Bounds on ground-state correlations in the Hubbard model on the tetramerized chain at n = 3/4

Spin-½ electrons move on an infinite one-dimensional lattice with sites A, B, C and D in each cell. Each cell's bonds, with the far end's cell offset in brackets, are of three types:
  α (in tetramers): A–B, C–D, with t = 1
  β (in tetramers): B–C, with t = 1
  γ (between tetramers): D–A(1), with t = 0.8
Each site has two bonds.

  H = −Σ_bonds t T_ij + Σ_sites U d_i,

with T_ij = Σ_σ (c†_iσ c_jσ + h.c.), n_i = n_i↑ + n_i↓ and d_i = n_i↑ n_i↓. Here U = 8. There are n = 3/4 electrons per site, or 3 per cell, and e is the ground-state energy per site. What can be proved about ⟨d(A0)⟩ and ⟨T(A0,B0)⟩ and about other local means, in any ground state averaged over the translations and point symmetries of H? Sites are named by position, so B1 is site B of cell 1.

Bounds and proved ranges are rounded outwards (lower ends down, upper ends up), and a tiny safety margin can shift even round values. Percentages and ratios come from the printed numbers.

Averaging also over spin rotations changes none of the means bounded here. The state's expectation values (moments) have the given density, and obey four more kinds of constraint. Minimizing and maximizing a mean over all symmetric moments that do so is a semidefinite program, whose dual certifies the range.

Positivity: ⟨O†O⟩ ≥ 0 for every O on one bond, and for all linear combinations of the following. Operators are taken from windows: those of radius 0 to 4, counted in bonds, around the sites A0 B0 hold 2, 4, 6, 8 and 10 sites. The largest supplies c_i; b_i. That of radius 1 supplies S_i; {n_i, n_i²}; c_i c_i; c†_i c_j; c_i c_j; ñ_i c_j; S_i c_j; c†_i c_j c_j; S_i S_j; c†_i c_j c_k; S_i c_l; ñ_i c_l. Here a pair i, j is a bond; a triple i, j, k is any three connected sites; l is two bonds from i; ñ_i = n_i − 1; b_iσ = (2n_i,−σ − 1)c_iσ; S is the spin. Adjoints and all spin components are included. Positivity is also imposed for all O on the sites A0 B0 C0 and C0 D0 A1. These involve 786 moments and give e ≥ −0.6695.

Energy: a ground state lies below every trial state. Uncorrelated sites, filled at random so as to minimize just the on-site terms, have energy 0. A Hartree–Fock state (local spins up to 0.47, a net spin of 0.12 per site, densities that differ by up to 0.24 on equivalent sites) gives e ≤ −0.4604. Matrix-product states of bond dimension 16, 40 and 100 give e ≤ −0.6215, −0.6241 and −0.6244. So the moments' energy is held below −0.6244.

Stationarity: ⟨[H, O]⟩ = 0 for every number-conserving O. A search among O of low degree gave 54 independent equations with no new moments, raising the bound to −0.6683. Of five simple examples, the three most violated without stationarity follow. We write P_ij = c†_i↑ c†_i↓ c_j↓ c_j↑ + h.c., X_ij = Σ_σ (c†_iσ c_jσ + h.c.) n_i,−σ, Y_ij = Σ_σ (c†_iσ c_jσ + h.c.)(n_i,−σ − n_j,−σ)², S_ij = ½ c†_i σ c_j + h.c. (σ being the Pauli matrices) and R_kij = c†_k↑ c†_k↓ (c_i↓ c_j↑ + c_j↓ c_i↑) + h.c.
O = Σ_σ c†_iσ c_jσ − h.c., with i = B1, j = A1, gives after merging equivalent terms
  −2⟨n(A1)⟩ + 2⟨n(B1)⟩ − 8⟨X(A1,B1)⟩ + 8⟨X(B1,A1)⟩ − ⟨T(A1,C1)⟩ + 0.8⟨T(D0,B1)⟩ = 0.
From the best trial state's unrounded means these terms are about −1.53, 1.47, −1.58, 1.78, −0.35 and 0.21, which cancel to two decimals. Without stationarity, the moments found at the lowest and highest ⟨d(A0)⟩ make it 1.28 and −1.35.
O = Σ_σ n_i,−σ c†_iσ c_jσ − h.c., with i = A1, j = B1, gives after merging equivalent terms
  4⟨d(A1)⟩ − ⟨n(A1) n(B1)⟩ + 4⟨S(A1)·S(B1)⟩ + 2⟨P(A1,B1)⟩ + 4⟨X(A1,B1)⟩ − 4⟨X(B1,A1)⟩ + 4⟨Y(A1,B1)⟩ + ⟨X(A1,C1)⟩ − 0.4⟨n(A1) T(D0,B1)⟩ + 1.6⟨S(A1)·S(D0,B1)⟩ + 0.8⟨R(A1,D0,B1)⟩ = 0.
From the best trial state's unrounded means these terms are about 0.07328, −0.48833, −0.94304, 0.05518, 0.78876, −0.89088, 1.62780, 0.08321, −0.04086, −0.35362 and 0.08821, with sum −0.00029. Without stationarity, the moments found at the lowest and highest ⟨d(A0)⟩ make it −1.34 and 1.31.
O = Σ_σ n_i,−σ c†_iσ c_jσ − h.c., with i = A1, j = D0, gives after merging equivalent terms
  3.2⟨d(D0)⟩ + ⟨X(A1,C0)⟩ − 0.8⟨n(D0) n(A1)⟩ + 3.2⟨S(D0)·S(A1)⟩ + 1.6⟨P(D0,A1)⟩ + 4⟨Y(D0,A1)⟩ − 0.5⟨n(A1) T(D0,B1)⟩ + 2⟨S(A1)·S(D0,B1)⟩ + ⟨R(A1,D0,B1)⟩ = 0.
From the best trial state's unrounded means these terms are about 0.06, 0.06, −0.43, −0.66, 0.03, 1.32, −0.05, −0.44 and 0.11, which cancel to two decimals. Without stationarity, the moments found at the lowest and highest ⟨d(A0)⟩ make it −1.06 and 1.21.

Stability: the state is a ground state of H − μN for some chemical potential μ, so ⟨O†[H − μN, O]⟩ ≥ 0. This is imposed for linear combinations of one-site operators from the window of radius 1. Since μ is unknown, they have to conserve N. For Hermitian O it is the sum rule ⟨[O, [H, O]]⟩ ≥ 0:
  O = d(A1) gives ⟨X(A1,B1)⟩ + 0.8⟨X(D0,A1)⟩ ≥ 0;
  O = n(A1) gives ⟨T(A1,B1)⟩ + 0.8⟨T(D0,A1)⟩ ≥ 0.

The table has the proved ranges as constraints are added, and then as some are weakened again.
constraints | ⟨d(A0)⟩ | ⟨T(A0,B0)⟩ | seconds
single bonds and energy | 0.0000 to 0.1525 | 0.595 to 1.475 | 0.1
positivity and energy | 0.0010 to 0.0531 | 0.641 to 1.114 | 3
+ stationarity | 0.0090 to 0.0318 | 0.709 to 0.986 | 4
+ stability | 0.0090 to 0.0318 | 0.709 to 0.986 | 4
all four, with the mean-field ceiling −0.4604 | 0.0000 to 0.0705 | 0.309 to 1.042 | 3
no energy ceiling | 0.0000 to 0.4879 | −0.001 to 1.053 | 3
no energy ceiling and no stability | 0.0000 to 0.6817 | −1.042 to 1.053 | 3
For ⟨d(A0)⟩, stationarity narrows the range by 56%. With no ceiling it is 21 times as wide, and there stability cuts 28% of the range. For ⟨T(A0,B0)⟩, stationarity narrows the range by 41%. With no ceiling it is 3.8 times as wide, and there stability cuts 50% of the range.

With all constraints, the proved ranges are these, beside uncertified values.
mean | bonds apart | proved range | best trial state | mean field
⟨n(A0)⟩ | 0 | 0.686 to 0.824 | 0.765 | 0.865
⟨n(B0)⟩ | 0 | 0.676 to 0.814 | 0.735 | 0.635
⟨d(A0)⟩ | 0 | 0.0090 to 0.0318 | 0.0183 | 0.0158
⟨d(B0)⟩ | 0 | 0.012 to 0.036 | 0.023 | 0.011
⟨T(A0,B0)⟩ | 1 | 0.709 to 0.986 | 0.857 | 0.611
⟨T(D0,A1)⟩ | 1 | 0.426 to 0.981 | 0.708 | 0.412
⟨T(B0,C0)⟩ | 1 | 0.578 to 1.045 | 0.876 | 0.726
⟨T(D0,B1)⟩ | 2 | −0.168 to 0.515 | 0.260 | 0.099
⟨S(D0)·S(A1)⟩ | 1 | −0.413 to 0.078 | −0.206 | −0.183
⟨S(A0)·S(B0)⟩ | 1 | −0.323 to −0.054 | −0.236 | −0.063
⟨S(B0)·S(C0)⟩ | 1 | −0.391 to 0.022 | −0.207 | 0.054
⟨S(A0)·S(C0)⟩ | 2 | −0.240 to 0.076 | −0.040 | −0.006
⟨n(A0) n(B0)⟩ | 1 | 0.457 to 0.534 | 0.488 | 0.483
⟨n(B0) n(C0)⟩ | 1 | 0.327 to 0.636 | 0.457 | 0.263
⟨n(D0) n(A1)⟩ | 1 | 0.352 to 0.674 | 0.536 | 0.715
⟨n(A0) n(C0)⟩ | 2 | 0.482 to 0.607 | 0.533 | 0.504

The sign of the spin correlation is antiferromagnetic for ⟨S(A0)·S(B0)⟩, and left open for ⟨S(D0)·S(A1)⟩, ⟨S(B0)·S(C0)⟩ and ⟨S(A0)·S(C0)⟩. The ranges exclude the mean-field value of 8 of these means. The energy itself is known to 7.0% of the 0.6244 gained over the uncorrelated sites: −0.6683 ≤ e ≤ −0.6244.